Pairing of 23 active neutrons in orbits of a spherical Nilsson potential: quasi-spin bounds

Above a frozen core, the model keeps five levels (1d3/2, 0h11/2, 1f7/2, 0h9/2, 2p3/2) at ε = 0, 1.1, 5.1, 6.4, 7.7 MeV, with room for 2, 6, 4, 5, 2 time-reversed pairs. Of the 23 neutrons, one in 1f7/2 stays unpaired (seniority 1), and its fixed energy 5.1 is left out. With p_j pairs in level j, and S₊ = Σ S_j₊ creating a pair in any state,
H = 2.2 p₂ + 10.2 p₃ + 12.8 p₄ + 15.4 p₅ − G S₊S₋, G = 1 MeV.
Bound the lowest energy E in this sector.

Bounds are rounded outwards (lower ones down, upper ones up), and the terms that go into them to the safe side. Gaps come from the printed numbers, unless stated otherwise.

Blocking leaves Ω = 2, 6, 3, 5, 2 places for 11 pairs. The levels are quasi-spins 1, 3, 3/2, 5/2, 1, with S_j₊S_j₋ = p_j(Ω_j − p_j + 1). The Fermi sea p = (2, 6, 3, 0, 0) gives E ≤ 43.8 − 1·(2·1 + 6·1 + 3·1) = 32.8. The total quasi-spin is ≤ 9, so its Casimir gives S₊S₋ ≤ 11·8 = 88 and E ≥ 43.8 − 1·88 = −44.2. The state φ that attains 88 fills each level to 11/18, and has energy (11/18)·138.6 − 88 ≤ −3.3.

Pair vibrations (RPA). Close the lowest two levels, with eight pairs and energy 13.2. Let b = S_j₋/√Ω_j above and S_j₊/√Ω_j below. Then b†b is at most the number of excitations and [b, b†] ≤ 1, so Bogoliubov's sum of squares for true bosons, if stable, still bounds H from below. Give the bosons the coupling 0.25, and bound the other 0.75 of G by the Casimir. The modes solve
2/z + 6/(z − 2.2) + 3/(10.2 − z) + 5/(12.8 − z) + 2/(15.4 − z) = 1/0.25.
At z = 8.05 the left side is at most 0.249 + 1.026 + 1.396 + 1.053 + 0.273 < 1/0.25, so this chemical potential is stable, and the roots below that are ≤ 0.32 and 4.93. Their shifts from the closed levels give the zero-point energy, and the three extra pairs count at the chemical potential, so E ≥ 13.2 + 3·8.05 − (0.32 − 0) − (4.93 − 2.2) − 0.75·88 ≥ −31.7.

Schur complement. The state φ draws 11 of 18 places without replacement, so its energy variance is (11·7/17)·[1634.68/18 − (138.6/18)²] ≤ 142.8. Orthogonal to φ the quasi-spin is ≤ 8, so S₊S₋ ≤ 10·7 and H ≥ 43.8 − 1·70 = −26.2. The lower root of (−3.3 − E)(−26.2 − E) = 142.8 gives E ≥ −31.3.

Barta. No off-diagonal element of H is positive, so E is at least the least local energy Hψ/ψ of any ψ > 0. With the amplitude Π x_j^p_j on each placement of the 11 pairs, Hψ/ψ = Σ 2ε_j p_j − G[11 + (Σ p_j/x_j)(Σ (Ω_j − p_j) x_j)]. For x = 1, 0.918, 0.632, 0.527, 0.444, the five lowest of the 156 fillings p and the highest are
(0, 1, 3, 5, 2): 127.6 − 1·(11 + 19.8284·6.59) ≥ −14.07
(1, 0, 3, 5, 2): 125.4 − 1·(11 + 19.74·6.508) ≥ −14.07
(2, 6, 0, 1, 2): 56.8 − 1·(11 + 14.938·4.004) ≥ −14.02
(2, 6, 0, 3, 0): 51.6 − 1·(11 + 14.2286·3.838) ≥ −14.01
(2, 6, 3, 0, 0): 43.8 − 1·(11 + 13.283·3.523) ≥ −14.00
(0, 4, 3, 4, 0): 90.6 − 1·(11 + 16.695·5.251) ≥ −8.07
So E ≥ −14.07.

Two-level pieces. Write H as a sum of four pieces, each with one step of the spectrum and a share of G, so that E is at least the sum of their minima. With q pairs above level k, a piece is tridiagonal in q, for two quasi-spins that Perron–Frobenius makes maximal.
k | piece | quasi-spins | q | lowest ≥
1 | 2.2 q − 0.04 S₊S₋ | 1, 8 | 9 to 11 | 16.74
2 | 8 q − 0.63 S₊S₋ | 4, 5 | 3 to 10 | −12.67
3 | 2.6 q − 0.22 S₊S₋ | 11/2, 7/2 | 0 to 7 | −10.14
4 | 2.6 q − 0.11 S₊S₋ | 8, 1 | 0 to 2 | −7.96
Piece 1 has diagonal (16.84, 19.12, 21.56) and off-diagonal −0.04·(√140, √132). Shifted by −16.74, its pivots are 0.100, 0.140, 3.3 > 0.
Piece 2 has diagonal (3.84, 5.54, 9.76, 16.5, 25.76, 37.54, 51.84, 68.66) and off-diagonal −0.63·(√224, √420, √540, √560, √480, 18, √140). Shifted by 12.67, its pivots are 16.5, 12.8, 9.43, 6.45, 3.95, 2.04, 1.43, 42 > 0.
Piece 4 has diagonal (−7.26, −5.32, −2.94) and off-diagonal −0.11·(√132, √140). Shifted by 7.96, its pivots are 0.700, 0.358, 0.29 > 0.
Summing all four, E ≥ −14.03.

The projected BCS state (S₁₊ + 0.9 S₂₊ + 0.58 S₃₊ + 0.49 S₄₊ + 0.42 S₅₊)¹¹|blocked⟩/11! has a squared norm of about 7.48, the t¹¹ coefficient of (1 + t)² (1 + 0.81 t)⁶ (1 + 0.3364 t)³ (1 + 0.2401 t)⁵ (1 + 0.1764 t)². It has ⟨p⟩ ≈ 1.60, 4.58, 1.68, 2.35, 0.780 and, from unrounded values, Σ 2ε_j⟨p_j⟩ ≤ 69.3644 and ⟨S₊S₋⟩ ≥ 80.4322, so E ≤ 69.3644 − 1·80.4322 ≤ −11.067. Barta's least and greatest local energies Hψ/ψ for a converged ψ > 0 (156 components, 20 ms) give −11.079 ≤ E ≤ −11.078, with ⟨p⟩ ≈ 1.60, 4.58, 1.67, 2.36, 0.784. That upper bound is a gain of 43.878 MeV on the sea, of which this projected state misses 0.025%.

The column G = 1 gives the gap from each lower bound above to −11.078, as a share of that gain. The other two use their own gains, and retuned, unrounded bounds.
method | G = 0.25 | G = 1 | G = 4 | time
Casimir | 773% | 75% | 14% | <1 ms
bosons | 205% | 47% | 9.8% | 0.1 s
Schur | 730% | 46% | 0.77% | <1 ms
Barta | 97% | 6.8% | 0.36% | 40 ms
two-level pieces | 118% | 6.7% | 0.33% | 70 ms